Two charged anyons with statistics parameter 1/2 in a trap, between two solvable couplings

Two anyons in a plane gain the phase exp(iπα), α = 1/2, on exchange, and their wavefunction vanishes at contact. They have H = ½(p₁² + p₂² + r₁² + r₂²) + V in oscillator units, with V = 0.5/r at distance r. E is the lowest level with relative angular momentum −2 + α and an unexcited centre of mass.

Bounds are rounded outwards (lower ones down, upper ones up), and λ's fraction of the way between the solvable couplings is rounded down. Relative errors come from the printed numbers.

Write the state as f(r) times the free r^(3/2) exp(−r²/4). On f, H = 7/2 + K + V, and means ⟨…⟩ have the weight r⁴ exp(−r²/2). Here Krᵏ = k rᵏ − k(k + 3) rᵏ⁻². With V = λ/r and ε = E − 7/2, f = Σcₖrᵏ needs k(k + 3)cₖ = λcₖ₋₁ + (k − 2 − ε)cₖ₋₂, with c₀ = 1.

At λ = 0, f = 1 has ε = 0.

To end at degree 1 the series needs ε = 1, and then c₁ = (1/4)λ and c₂ = −1/10 + (1/40)λ². The largest zero of c₂, λ² = 4, λ ≈ 2.00000, gives the nodeless ground state f ≈ 1 + 0.5000r.

ε(λ) is concave, being a minimum of linear functions, and λ = 0.5 lies at least 0.25000 of the way from 0 to 2.00000, so ε ≥ 0.25000 ≥ 0.250. The two exact states, used as trial states, give the tangents 0.5 × 0.53192 ≤ 0.2660 and 1 − 1.5 × 0.47145 ≤ 0.2929, whose slopes are their means of 1/r. The chord can be rescaled. Give the first problem 0.77 of the relative kinetic energy and 0.679 of the trap, and the second the rest. They use 2.00000(0.23³ × 0.321)^¼ ≈ 0.5000 of λ, so ε ≥ (5/2)√(0.77 × 0.679) + (7/2)√(0.23 × 0.321) − 5/2 ≥ 0.2586.

At λ = 0.5 itself, take ε = 0.062, the best from a scan, and stop at degree 1, working with exact coefficients and rounding only for display:
f ≈ 1 + 0.125r
(K + V − 0.062)f ≈ 0.0005000 + 0.1173r.
Both are positive, so Barta gives ε ≥ 0.062.

⟨Krᵏ⟩ = 0 and ⟨r⟩ = μ = (8/3)√(2/π) ≈ 2.127692 give ⟨r²⟩ = 5. So Barta's unrounded f has ⟨f²⟩ ≈ 1.6100, mean 0.062 + 0.200855 and variance 0.002505. The second level is 2 at λ = 0, and it rises with λ, so Temple subtracts 0.002505/(2 − 0.262855).

Against the estimate ε ≈ 0.26163101 from 14 powers:
method | ε | relative error
chord | ≥ 0.250 | 4.4%
rescaled chord | ≥ 0.2586 | 1.2%
series of degree 1 | ≥ 0.062 | 76%
Temple | ≥ 0.26141 | 0.084%
better tangent | ≤ 0.2660 | 1.7%
mean of Barta's f | ≤ 0.2629 | 0.49%
Hence 3.76141 ≤ E ≤ 3.7629.